Delsarte–Yudin bounds for 210 particles on the sphere S⁶ with the Riesz repulsion 1/r⁵

N = 210 classical particles lie on the unit sphere in ℝ⁷, and r is the chord between two. The energy E sums 1/r⁵ over all 21945 pairs, and E₀ is its minimum.

Bounds are rounded outwards (lower ones down, upper ones up). Gaps come from the printed bounds, and shares of the gap are rounded so that they add up.

With t = x·y = 1 − r²/2, a pair has f(t) = 1/(2 − 2t)^(5/2). The zonal polynomials of S⁶ are P₁ = t, P₂ = (7t² − 1)/6, P₃ = (3t³ − t)/2, P₄ = (33t⁴ − 18t² + 1)/16, P₅ = (143t⁵ − 110t³ + 15t)/48, P₆ = (143t⁶ − 143t⁴ + 33t² − 1)/32, P₇ = (221t⁷ − 273t⁵ + 91t³ − 7t)/32, … By the addition theorem, each structure factor S_k = 1 + (1/105) Σ_pairs P_k(t) is a sum of squares. For h = Σ c_k P_k,
E = 22050 c₀ − 105 h(1) + Σ_pairs (f − h) + 105 Σ_(k≥1) c_k S_k,
so E₀ ≥ 22050 c₀ − 105 h(1) if h ≤ f and c₁, c₂, … ≥ 0.

Where should h touch f? The uniform moments are ⟨t^j⟩ = 0, 1/7, 0, 1/21, 0, 5/231, 0, 5/429, … If S₁ to S_m vanished, a particle's 209 partners would have Σ t^j = 210⟨t^j⟩ − 1 = −1, 29, −1, 9, −1, 39/11, −1, 207/143, … up to j = m. Rule m, the Gauss or Radau quadrature for these sums, puts w partners at each root t of a polynomial. As f's derivatives are nonnegative, its Hermite interpolant there is an h ≤ f. Each has c_k ≥ 0, and proves E₀ ≥ 105 Σ w f. The last column is the rule's own 1 + Σ w P_(m+1)(t), which no real configuration can make negative. All entries are calculated from the unrounded t and w.
m | polynomial | t (w) | f(t) | lower bound | S_(m+1)
1 | 209t + 1 | −0.005 (209) | 0.1747 | 3833 | −34
2 | (t + 1)(52t − 7) | −1 (25.68), 0.135 (183.32) | 0.03125, 0.2537 | 4968 | −36
3 | 101t² + 3t − 14 | −0.387 (101.68), 0.358 (107.32) | 0.07796, 0.5348 | 6858 | −10
4 | (t + 1)(63t² − 11t − 7) | −1 (5.6), −0.257 (120.8), 0.432 (82.61) | 0.03125, 0.09974, 0.7266 | 7585 | −10
5 | 75t³ + 9t² − 23t − 1 | −0.597 (40.15), −0.043 (115.15), 0.520 (53.7) | 0.05488, 0.1591, 1.105 | 8386 | −3.0
6 | (t + 1)(121t³ − 9t² − 33t + 1) | −1 (1.46), −0.502 (55.06), 0.030 (106.96), 0.546 (45.53) | 0.03125, 0.06395, 0.1908, 1.273 | 8605 | −1.7
7 | 77t⁴ + 44t³ − 30t² − 12t + 1 | −0.788 (8.32), −0.411 (60.61), 0.072 (97.91), 0.557 (42.16) | 0.04133, 0.07468, 0.2130, 1.350 | 8675 | 2.5
At m = 8, the rule has a root outside (−1, 1). Rule 7 has S₉ = 3.8, S₁₀ = −0.66, S₁₁ = −0.98, S₁₂ = 1.9, S₁₃ = 1.5.

For an explicit h of degree 7, round the nodes to −0.8, −0.8, −0.4, −0.4, 0.05, 0.05, 0.55, 0.55 (doubled where h is tangent). Calculated unrounded and shown to 6 decimals, f's divided differences are
order 0: 0.040667, 0.040667, 0.076226, 0.076226, 0.200963, 0.200963, 1.301349, 1.301349
order 1: 0.056482, 0.088898, 0.136118, 0.277193, 0.52885, 2.200772, 7.229716
order 2: 0.081039, 0.118051, 0.313498, 0.559239, 3.343844, 10.057888
order 3: 0.09253, 0.229937, 0.54609, 2.931163, 13.428088
order 4: 0.161656, 0.371944, 2.510604, 11.049395
order 5: 0.247398, 1.584192, 8.988201
order 6: 0.990218, 5.484451
order 7: 3.329062
h = 0.040667 + 0.056482(t + 0.8) + 0.081039(t + 0.8)² + 0.09253(t + 0.8)²(t + 0.4) + 0.161656(t + 0.8)²(t + 0.4)² + 0.247398(t + 0.8)²(t + 0.4)²(t − 0.05) + 0.990218(t + 0.8)²(t + 0.4)²(t − 0.05)² + 3.329062(t + 0.8)²(t + 0.4)²(t − 0.05)²(t − 0.55)
= 0.176477 + 0.452416t + 0.713022t² + 0.592066t³ + 1.078179t⁴ + 4.447432t⁵ + 6.816076t⁶ + 3.329062t⁷
= 0.477214 + 1.595226 P₁ + 2.953747 P₂ + 3.870493 P₃ + 3.827517 P₄ + 2.87322 P₅ + 1.525276 P₆ + 0.482036 P₇.
Here f − h = (t + 0.8)²(t + 0.4)²(t − 0.05)²(t − 0.55)² f⁽⁸⁾(ξ)/40320 ≥ 0, h(1) = 17.60473 and E₀ ≥ 8674.

Rule 7 violates S₁₀ ≥ 0. Linear programs go further, with h ≤ f proved in interval arithmetic.
degree | k > 7 held at S_k ≈ 0 | nearest shells t (w) with w ≥ 0.01, uncertified | lower bound | next S_k ≤ −0.002 (k ≤ 24) | seconds
10 | 10 | −0.399 (59.92), 0.075 (96.88), 0.557 (41.98) | 8678 | S₁₁ = −1.5 | 0.06
11 | 10, 11 | −0.265 (41.65), 0.095 (88.36), 0.559 (41.17) | 8688 | – | 0.06

The best of 196 numerical descents has, numerically, 55 kinds of site, with t from −1 to 0.686. Its verified energy gives 8688 ≤ E₀ ≤ 8803. Relative to the upper bound, the gap is 56% at degree 1, 44% at 2, 22% at 3, 14% at 4, 4.7% at 5, 2.2% at 6, 1.5% at 7, 1.4% at 10 and 1.3% at 11.

Of the remaining gap of 115, Σ (f − h) supplies 77.1% (all shares are uncertified, and from unrounded values). Here the trial's pairs are assigned to the relaxed optimum's nearest shell in t:
r | partners, relaxed | partners, trial | share of gap
0.939 | 41.2 | 44.97 | 56.9%
1.346 | 88.4 | 86.48 | 9.2%
1.591 | 41.6 | 36.7 | 0.9%
1.751 | 34.1 | 39.85 | 0.7%
1.929 | 3.69 | 1 | 9.4%
The S_k supply 22.9%. Forbidding P_k at degree 11 adds the last column to the relative gap. A 0 means zero within the solvers' tolerance.
k | c_k | relaxed S_k | trial S_k | share of gap | loss
1 | 1.62 | 0 | 0 | 0% | 80%
2 | 3.01 | 0 | 0.0022 | 0.6% | 50%
3 | 3.97 | 0 | 0 | 0% | 36%
4 | 3.97 | 0 | 0.0047 | 1.7% | 19%
5 | 3.03 | 0 | 0 | 0% | 10%
6 | 1.65 | 0 | 0.080 | 12.2% | 2.7%
7 | 0.527 | 0 | 0 | 0% | 0.51%
8 | 0 | 3.0 | 4.2 | 0% | 0
9 | 0 | 2.7 | 0 | 0% | 0
10 | 0.0720 | 0 | 1.3 | 8.4% | 0.024%
11 | 0.110 | 0 | 0 | 0% | 0.12%

No slack term can exceed the gap, so a ground state has every r ≥ 0.37 (by interval bounds on the last f − h; the trial's least is 0.793).